A moment bootstrap for the Hubbard model on the triangular bilayer at n = 5/3

Spin-½ electrons move on an infinite two-dimensional lattice with sites A and B in each cell. Each cell's bonds, with the far end's cell offset in brackets, are of two types:
  α: A–A(1,0), B–B(1,0), A–A(0,1), B–B(0,1), A–A(1,1), B–B(1,1), with t = 1
  β (between the layers): A–B, with t = 0.7
Each site has seven bonds.

  H = −Σ_bonds t T_ij + Σ_sites U d_i,

with T_ij = Σ_σ (c†_iσ c_jσ + h.c.), n_i = n_i↑ + n_i↓ and d_i = n_i↑ n_i↓. Here U = 2. There are n = 5/3 electrons per site, or 10/3 per cell, and e is the ground-state energy per site. Which families of operators raise the lower bound on e most?

Bounds on e are rounded outwards (lower ones down, upper ones up), and a tiny safety margin can shift even round values. Gaps and percentages come from the rounded bounds.

For any operators O_a, the matrix ⟨O_a† O_b⟩ is positive semidefinite. The expectation values (moments) of a ground state averaged over the symmetries of H obey this. So the least energy of all symmetric moments that do, and that have the given density, is a lower bound, which a sum of squares certifies. Sites are named by position, so B10 is site B of cell (1,0). The equation of motion
  [c↑(A11), H] = −[c↑(A00) + c↑(A01) + c↑(A10) + c↑(A12) + c↑(A21) + c↑(A22)] + 2 n↓(A11) c↑(A11) − 0.7 c↑(B11)
suggests which O to try.

Positive density matrices on single bonds, kept throughout, give e ≥ −0.9001. At that optimum the amplitudes g = ⟨c†_i↑ c_j↑⟩ around a site have Σg² = 7 × 0.16667² ≈ 0.194, above Pauli's limit ⟨n↑⟩(1 − ⟨n↑⟩) = 0.833 × 0.167 ≈ 0.139. Operators are taken from windows: those of radius 0 to 2, counted in bonds, around the site A00 hold 1, 8 and 26 sites. Taking as O every c_i and c†_i in the largest window gives 0.2562. That optimum has Σg² = 6 × 0.070² + 0.167² ≈ 0.057. The site is empty, spin up, spin down or doubly occupied with probabilities 0, 0.1665, 0.1665 and 0.667, for which Cauchy–Schwarz allows 0.1665(√0 + √0.667)² ≈ 0.111. Adding b_iσ = (2n_i,−σ − 1)c_iσ gives 0.2759. With windows of radius 0, 1 and 2 this bound is −0.9001, 0.0999 and 0.2759.

Upper bounds come from trial states. Uncorrelated sites, filled at random so as to minimize just the on-site terms, have energy 4/3. A Hartree–Fock state with no appreciable local spins and about equal densities on all sites gives e ≤ 0.3903. Separate strips holding 5/7 of the bonds, in matrix-product states of bond dimension 50, give e ≤ 0.5162. A gap is the distance from a lower bound to 0.3903, relative to the energy 4/3 − 0.3903 ≈ 0.9430 gained over the uncorrelated sites.

Each round now tries every remaining family and keeps the best. One-site operators fill the window of radius 2, and the others that of radius 1, which has 13 bonds. Here a pair i, j is a bond; a triple i, j, k is any three connected sites; l is two bonds from i; ñ_i = n_i − 1; S is the spin. Adjoints and all spin components are included. The 3-site ρ is the density matrix of the sites A00 A01 A11, A00 A01 A10, A00 A01 A02 and A00 B00 A01. A ground state also has ⟨[H, O]⟩ = 0, which is tried for number-conserving O of low degree whose equation needs no new moments. Trials above a size limit were skipped. Each entry is the rise of the rounded lower bound, in percent of the distance 0.1144 from 0.2759 to the upper bound, and 0 stands for anything under 0.05.
family | new moments at first | round 1 | round 2 | round 3
{n_i, n_i², S_i, c†_i c_j} | 126 | 0 | 0.1 | 0.9
{c_i c_i, c_i c_j} | 46 | 0 | 0 | 0.3
ñ_i c_j | 90 | 0.1 | 0.3 | 1.8
S_i c_j | 102 | 2.5 | kept | kept
c†_i c_j c_j | 90 | 0 | 0.3 | 0.8
S_i S_j | 20 | 0 | 0 | 0
S_i b_j | 102 | 1.7 | 1.0 | 0.3
c†_i c_j c_k | 969 | 0.5 | 3.1 | kept
ñ_i c_l | 141 | 0 | 0 | not tried
3-site ρ | 187 | 0.1 | 0.7 | 1.2
⟨[H, O]⟩ = 0 | 0 | no equations | no equations | 0.1
Once S_i c_j is in, the gain from c†_i c_j c_k grows from 0.5% to 3.1%. Once c†_i c_j c_k is in, the gain from ñ_i c_j grows from 0.3% to 1.8%.

In the ladder each row adds to those above it. The last columns are some uncertified means at one optimum. Sums and limits use their unrounded values.
added | moments | largest matrix | seconds for this solve alone | lower bound | gap | d_i | T_ij on α | T_ij on β | S_i·S_j on α | S_i·S_j on β | Σg² | its Cauchy–Schwarz limit
bonds only | 18 | 4 | <0.1 | −0.9001 | 137% | 0.667 | 0.667 | 0.667 | 0.000 | 0.000 | 0.194 | 0.111
c_i | 30 | 26 | <0.1 | 0.2562 | 14% | 0.667 | 0.281 | 0.667 | −0.031 | 0.000 | 0.057 | 0.111
b_i | 54 | 52 | 0.1 | 0.2759 | 12% | 0.671 | 0.278 | 0.664 | −0.044 | −0.011 | 0.056 | 0.126
S_i c_j | 156 | 78 | 0.4 | 0.2788 | 12% | 0.673 | 0.280 | 0.648 | 0.005 | −0.030 | 0.056 | 0.130
c†_i c_j c_k | 1197 | 240 | 35 | 0.2823 | 11% | 0.675 | 0.280 | 0.650 | 0.001 | −0.028 | 0.056 | 0.132
ñ_i c_j | 1304 | 266 | 45 | 0.2844 | 11% | 0.676 | 0.279 | 0.654 | 0.001 | −0.027 | 0.056 | 0.133
all the others at once | 2264 | 348 | 110 | 0.2857 | 11% | 0.676 | 0.279 | 0.656 | 0.0004 | −0.027 | 0.056 | 0.133

From the bound 0.2844 after round 3, leaving out c_i costs 0.0968; b_i costs 0.0118; c†_i c_j c_k costs 0.0052; S_i c_j costs 0.0023; ñ_i c_j costs 0.0021.

The gap 0.1046 of the best bound splits among the terms of H by the difference of their uncertified means:
term | coefficient per site | mean in the bound | in the best trial state | part of the gap
d_i | 2 | 0.67637 | 0.69444 | 0.0361
T_ij on α bonds | −3 | 0.27913 | 0.25511 | 0.0721
T_ij on β bonds | −0.35 | 0.65582 | 0.66667 | −0.0038
These approximate parts add up to 0.1044.

Result: 0.2857 ≤ e ≤ 0.3903, a gap of 11%.